Foreseeing from small pieces where a 2-RDM bound needs help: 6 electrons in 6 orbitals of alanine with its C4–O6 bond stretched to 3.25 Å

Alanine (C₃H₇NO₂, SMILES CC(N)C(=O)O, with its heavy atoms numbered from the left), with its C4–O6 bond stretched from 1.34 to 3.25 Å. Bond lengths in Å: C2–C4 1.53; C4–O5 1.20; C2–H10 1.10. We keep 6 electrons in 6 localized RHF/6-31G orbitals, and freeze the other 42. Filled in the mean field: 1 = σ(C2–C4), 2 = σ(C2–H10), 3 = σ(C4–O6). Empty: 4 = σ*(O5–C4–O6), 5 = σ*(C2–C4), 6 = σ*(C2–H10).

H = Σ h_pq E_pq + ½ Σ (pq|rs)(E_pq E_rs − δ_qr E_ps), where E_pq = a_p†a_q + b_p†b_q, and a and b annihilate up and down electrons. Our bounds are for this finite model, defined by these rounded integrals, with h_pq = h_qp, (pq|rs) = (qp|rs) = (rs|pq) and all others zero. Repulsion integrals under 12 were replaced by their mean field. All energies are in millihartree.
h11 = −2802, h22 = −2561, h33 = −1618, h44 = −1702, h55 = −1904, h66 = −1648, h12 = −134, h13 = 110, h14 = −32, h15 = −45, h16 = −50, h23 = 6, h25 = −68, h26 = −157, h34 = 190, h35 = 157, h45 = −74, h46 = 10, h56 = −37
(11|11) = 672, (11|22) = 387, (11|33) = 251, (11|44) = 415, (11|55) = 578, (11|66) = 375, (22|22) = 689, (22|33) = 177, (22|44) = 224, (22|55) = 452, (22|66) = 637, (33|33) = 487, (33|44) = 336, (33|55) = 236, (33|66) = 174, (44|44) = 462, (44|55) = 351, (44|66) = 218, (55|55) = 595, (55|66) = 443, (66|66) = 640
(12|12) = 15, (13|13) = 24, (14|14) = 39, (15|15) = 132, (16|16) = 12, (25|25) = 27, (26|26) = 159, (34|34) = 145, (35|35) = 32, (45|45) = 27, (56|56) = 25
(11|12) = 18, (11|13) = −37, (11|14) = 32, (11|15) = −55, (11|25) = 34, (11|26) = 78, (11|34) = −124, (11|35) = −61, (11|45) = −51, (11|56) = 17, (22|12) = 15, (22|13) = −36, (22|15) = 84, (22|16) = 25, (22|34) = −42, (22|35) = −59, (22|45) = −23, (33|13) = 23, (33|15) = −25, (33|34) = 116, (33|35) = 55, (33|45) = 33, (44|13) = 13, (44|15) = −85, (44|25) = 16, (44|26) = 26, (44|34) = −73, (44|45) = −20, (55|12) = 14, (55|13) = −47, (55|14) = 25, (55|15) = 35, (55|25) = 20, (55|26) = 112, (55|34) = −86, (55|35) = −70, (55|45) = −46, (66|13) = −37, (66|15) = 87, (66|16) = 20, (66|26) = −16, (66|34) = −39, (66|35) = −58, (66|45) = −23
(12|25) = 16, (12|56) = 14, (13|14) = −25, (13|15) = −27, (13|26) = −17, (13|45) = 17, (14|45) = −23, (15|26) = 39, (15|34) = 39, (15|35) = −21, (16|25) = 13, (16|56) = 15, (25|56) = 22, (26|35) = −21, (34|35) = 45, (34|45) = 33

We want to raise a lower bound on the energy E of the lowest singlet. In a large molecule, trying every condition would be too slow. Can small pieces of it, as in the method of increments, tell us which to add? The variational 2-RDM (two-electron reduced density matrix) lower bound, or bootstrap, is a semidefinite program. Its unknowns are the one- and two-body moments (expectation values), and it minimizes ⟨H⟩ under conditions that the true state meets. The moments that it finds, the minimizer, need not be those of any state. They can be taken real, and averaged over spin rotations. We start with the sum rules ⟨N⟩ = 6, ⟨E_pq N⟩ = 6⟨E_pq⟩ and ⟨S²⟩ = 0, and with ⟨O†O⟩ ≥ 0 for every O that removes two electrons (the P condition), adds two (Q) or moves one (G). At each step we try several further conditions, and keep the cheapest that gains at least three quarters as much as the best.

For orbital 1, say, α1 = a1†a1, β1 = b1†b1, α1′ = 1 − α1, n1 = E11, m1 = 2 − n1, and S1 is its spin. A configuration lists the number of electrons in each orbital. The upper bound comes from a trial state, here the lowest singlet eigenvector, at −9056.086. Its main configurations, with their weights rounded down, are 222000 64.7%, 220200 14.9%, 221100 10.1%, 220110 5.2%, 221010 1.8%, 202002 0.52%. Numbers are computed in floating point unless they are called proved. Proved bounds are rounded outwards. Unproved energies and gains can be off by 1 in their last digit, as we round them so that they add up. Working uses the printed numbers, an expectation value given without working uses the unrounded moments, and a 0 may be a small number rounded.

We group each empty orbital with the filled one with which it has the largest exchange integral (pq|pq), which gives {1,5}, {2,6} and {3,4}. A piece is a few of these groups, with the other orbitals frozen at their mean-field occupations. P, Q and G are exact for two electrons or two holes, so the error starts with pairs of groups. We compare them with the lowest singlet of each such piece that has two to four empty orbitals.
piece | filled orbitals | largest integral that excites both | gap
{1,2,5,6} | σ(C2–C4) and σ(C2–H10) | (15|26) = 39 | 0.900
{1,3,4,5} | σ(C2–C4) and σ(C4–O6) | (15|34) = 39 | 0.691
{2,3,4,6} | σ(C2–H10) and σ(C4–O6) | none | 0.136
If these errors simply added, the whole bound's would be 1.727.

Step 1. P, Q and G give −9060.262, which leaves a gap of 4.176. We show a few of the moments, rounded, in units of 10⁻⁵. We mostly pick ones that differ a lot from the trial state's, or that a test below depends on.
moment | meaning | trial state | minimizer
n4 | electrons in σ*(O5–C4–O6) | 47508 | 47086
m1n4 | holes in σ(C2–C4) times electrons in σ*(O5–C4–O6) | 1743 | 2571
m2n5 | holes in σ(C2–H10) times electrons in σ*(C2–C4) | 551 | 1609
m2n6 | holes in σ(C2–H10) times electrons in σ*(C2–H10) | 3594 | 4142
m3n6 | holes in σ(C4–O6) times electrons in σ*(C2–H10) | 1344 | 2170
n5n6 | electrons in σ*(C2–C4) times electrons in σ*(C2–H10) | 443 | 1295
E62 | an electron from σ(C2–H10) to σ*(C2–H10) | −4834 | −4705
Against the trial state, the minimizer changes the terms of H that move no electrons by +3.22. Among the others, it saves most on moving an electron from σ(C2–H10) to σ*(C2–H10) (−1.56), then a pair from σ(C2–C4) to σ*(O5–C4–O6) (−1.45), then an electron from σ(C2–H10) to σ*(C2–C4) (−1.38).

To find the numbered tests, we scan thousands of simple inequalities at the minimizer, and pick a few that it breaks, favouring short ones with a large estimated gain.

(1) X = α1′ + α3′ − α4 takes integer values, so X(X − 1) ≥ 0.
⟨½X(X − 1)⟩ = ⟨α4 + α1′α3′ − α1′α4 − α3′α4⟩ = 23543 + 394 − 609 − 23383 = −55, which is impossible. The trial state gives 2.2.

Erdahl's T1 condition is ⟨O†O + OO†⟩ ≥ 0 for any sum O of products of three annihilators. The three-body terms cancel.
(2) This tests the amplitude for moving an electron from σ(C2–H10) to σ*(C2–C4) with the T1 operators u = a2a3a6, v = a1a3a5 and w = a3a5a6, writing (u,v) for ⟨u†v + vu†⟩.
(u,u) = ⟨α2α3α6 + α2′α3′α6′⟩ = ⟨α6 + α2′α3′ − α2′α6 − α3′α6⟩ = 1154 + 592 − 1140 − 560 = 46
(v,v) = ⟨α1α3α5 + α1′α3′α5′⟩ = ⟨α5 + α1′α3′ − α1′α5 − α3′α5⟩ = 5105 + 394 − 899 − 4600 = 0
(w,w) = ⟨α3α5α6 + α3′α5′α6′⟩ = ⟨α3′ − α3′α5 − α3′α6 + α5α6⟩ = 27557 − 4600 − 560 + 322 = 22719
(u,v) = ⟨a2†a6†a5a1⟩ = −12
(u,w) = ⟨a5†a2α3′ − a5†a2α6⟩ = −1775 − (−11) = −1764
(v,w) = ⟨−a6†a1α3′ + a6†a1α5⟩ = −613 + 33 = −580
For O = 14u + 8v + w, (O,O) = 196(46) + 64(0) + 22719 + 224(−12) + 28(−1764) + 16(−580) = −29625, which is impossible. The trial state gives 8728.

T2 is like T1, but for products of a creator followed by two annihilators. Braces limit O to some orbitals. Doublet or quartet limits O to that spin. We can ask that a few orbitals have a positive reduced density matrix, with only the electron numbers and spins that the other orbitals can complete. Its higher moments are new unknowns, shared with any other condition on those orbitals.
A condition's cost is its number of Lagrange multipliers: one for an equation or inequality, and r(r + 1)/2 for each spin block with r rows, which makes 2034 for P, Q and G. Its gain is the rise in the bound when we add it and solve again. Its gain in its piece is defined in the same way, for the piece made of its own orbitals, with the conditions kept so far that lie there.
condition | cost | gain in its piece | gain
T1 on {1,2,5,6} | 220 | 0.870 | 0.704
T1 on {2,3,4,6} | 220 | 0.020 | 0.250
quartet T2 on {1,2,5,6} | 300 | 0.870 | 0.624
quartet T2 on {1,3,4,5} | 300 | 0.681 | 0.494
density matrix of {1,3,4,5} | 860 | 0.691 | 0.707
density matrix of {2,3,4,6} | 860 | 0.136 | 0.653
We keep T1 on {1,2,5,6}, and the gap falls to 3.472.

Step 2. The unit is now 10⁻⁴.
moment | meaning | trial state | minimizer
m2n5 | holes in σ(C2–H10) times electrons in σ*(C2–C4) | 55 | 167
m3n6 | holes in σ(C4–O6) times electrons in σ*(C2–H10) | 134 | 228
n4n6 | electrons in σ*(O5–C4–O6) times electrons in σ*(C2–H10) | 105 | 149
n5n6 | electrons in σ*(C2–C4) times electrons in σ*(C2–H10) | 44 | 151
E41² | a pair from σ(C2–C4) to σ*(O5–C4–O6) | −215 | −582

The negative eigenvalues of the whole T1 matrix, over spin orbitals, add up to −995 in those units, with most weight on products of the orbitals 236 (14%), 145 (13%), 125 (7%) and 346 (7%). Those of T2 add up to −4608, led by 3†15 (4%), 4†26 (3%), 4†35 (3%) and 3†14 (3%).

(3) This tests the amplitude for moving an electron from σ(C2–H10) to σ*(C2–C4) with the T2 operators u = a4†a2a6, v = b2†a2b4 and w = a4†a5a6.
(u,u) = ⟨α2α4′α6 + α2′α4α6′⟩ = ⟨α6 + α2′α4 − α2′α6 − α4α6⟩ = 111 + 41 − 110 − 39 = 3
(v,v) = ⟨α2β2′β4 + α2′β2β4′⟩ = ⟨α2′ − α2′β2′ − α2′β4 + β2′β4⟩ = 117 − 92 − 37 + 41 = 29
(w,w) = ⟨α4′α5α6 + α4α5′α6′⟩ = ⟨α4 − α4α5 − α4α6 + α5α6⟩ = 2358 − 47 − 39 + 34 = 2306
(u,v) = ⟨a4†b4†b2a6⟩ = −13
(u,w) = ⟨−a5†a2α4 + a5†a2α6⟩ = −(−170) + (−1) = 169
(v,w) = 0
For O = 14u + 4v − w, (O,O) = 196(3) + 16(29) + 2306 + 112(−13) − 28(169) − 8(0) = −2830, which is impossible. The trial state gives 1708.

(4) This tests the amplitude for moving an electron from σ(C2–H10) to σ*(C2–C4) with the T1 operators u = a2b3a6, v = a2b2a6 and w = b3a5a6.
(u,u) = ⟨α2β3α6 + α2′β3′α6′⟩ = ⟨α6 + α2′β3′ − α2′α6 − β3′α6⟩ = 111 + 54 − 110 − 56 = −1, which is already impossible
(v,v) = ⟨α2β2α6 + α2′β2′α6′⟩ = ⟨α6 + α2′β2′ − α2′α6 − β2′α6⟩ = 111 + 92 − 110 − 90 = 3
(w,w) = ⟨β3α5α6 + β3′α5′α6′⟩ = ⟨β3′ − β3′α5 − β3′α6 + α5α6⟩ = 2756 − 372 − 56 + 34 = 2362
(u,v) = ⟨−b3†b2α2′ + b3†b2α6⟩ = −(−2) + 1 = 3
(u,w) = ⟨a5†a2β3′ − a5†a2α6⟩ = −165 − (−1) = −164
(v,w) = ⟨−a5†b3†b2a2⟩ = 25
For O = 15u − 4v + w, (O,O) = 225(−1) + 16(3) + 2362 − 120(3) + 30(−164) − 8(25) = −3295, which is impossible. The trial state gives 1229.

condition | cost | gain in its piece | gain
T1 on {1,3,4,5} | 220 | 0.681 | 0.382
T1 on {2,3,4,6} | 220 | 0.020 | 0.226
density matrix of {1,2,5,6} | 860 | 0.030 | 0.929
density matrix of {1,3,4,5} | 860 | 0.691 | 0.787
density matrix of {2,3,4,6} | 860 | 0.136 | 0.458
We keep the density matrix of {1,2,5,6}, and the gap falls to 2.543.

Step 3.
moment | meaning | trial state | minimizer
m1n4 | holes in σ(C2–C4) times electrons in σ*(O5–C4–O6) | 174 | 250
S2·S4 | spin correlation of σ(C2–H10) and σ*(O5–C4–O6) | −1 | −14
E62 | an electron from σ(C2–H10) to σ*(C2–H10) | −483 | −476
E41² | a pair from σ(C2–C4) to σ*(O5–C4–O6) | −215 | −571
E43E54 | electrons from σ(C4–O6) to σ*(O5–C4–O6) and from σ*(O5–C4–O6) to σ*(C2–C4) | 765 | 728

(5) This tests the amplitude for moving an electron from σ(C2–H10) to σ*(C2–C4) with the T1 operators u = a1a4a5, v = a1a3a4 and w = a1a2a4.
(u,u) = ⟨α1α4α5 + α1′α4′α5′⟩ = ⟨α1′ − α1′α4 − α1′α5 + α4α5⟩ = 102 − 58 − 84 + 38 = −2, which is already impossible
(v,v) = ⟨α1α3α4 + α1′α3′α4′⟩ = ⟨α4 + α1′α3′ − α1′α4 − α3′α4⟩ = 2351 + 42 − 58 − 2335 = 0
(w,w) = ⟨α1α2α4 + α1′α2′α4′⟩ = ⟨α4 + α1′α2′ − α1′α4 − α2′α4⟩ = 2351 + 7 − 58 − 37 = 2263
(u,v) = ⟨a5†a3α1′ − a5†a3α4⟩ = −13 − (−6) = −7
(u,w) = ⟨a5†a2α1′ − a5†a2α4⟩ = 1 − (−132) = 133
(v,w) = ⟨−a3†a2α1′ + a3†a2α4⟩ = −6 + (−14) = −20
For O = 17u + 8v − w, (O,O) = 289(−2) + 64(0) + 2263 + 272(−7) − 34(133) − 16(−20) = −4421, which is impossible. The trial state gives 1028.

T2′ extends T2 by letting each of its two squares add its own single annihilators, on any of the same orbitals, to O.
condition | cost | gain in its piece | gain
quartet T2 on {1,2,5,6} | 300 | 0.000 | 0.000
quartet T2 on {1,3,4,5} | 300 | 0.681 | 0.566
density matrix of {1,3,4,5} | 860 | 0.691 | 0.918
density matrix of {2,3,4,6} | 860 | 0.136 | 0.237
T2′ on {1,3,4,5} | 2928 | 0.691 | 0.777
T2′ on {2,3,4,6} | 2928 | 0.130 | 0.076
We keep the density matrix of {1,3,4,5}, and the gap falls to 1.625.

In one more step we solve with 5 conditions, but the one that we would keep narrows the gap by only 5%. We stop without it.

At one of the three steps, a condition with the largest gain in its piece also gained most in the whole. But there it shared that largest gain with one that did worse in the whole. These three additions cost 1940. Leaving out each addition in turn would lose 0.000, 1.060 and 0.918. So T1 on {1,2,5,6} could now be dropped. For comparison, P, Q and G would leave 1.191 with all of T1 at a cost of 2695, or 0.129 with all of T2′ at a cost of 30201.

For the conditions that we kept, the Lagrange multipliers write H as a constant plus terms with nonnegative expectation values (a sum-of-squares certificate, too long to print). Rounding them and the trial state, checking in exact arithmetic and rounding the result outwards proves −9057.712 ≤ E ≤ −9056.085.
Evaluating the certificate in the trial state shows where the remaining gap is, rounded so as to add up: 0.108 in P, 0.094 in Q, 0.888 in G, 0.182 in the density matrix of {1,2,5,6} and 0.353 in the density matrix of {1,3,4,5}. The other condition has under 0.001.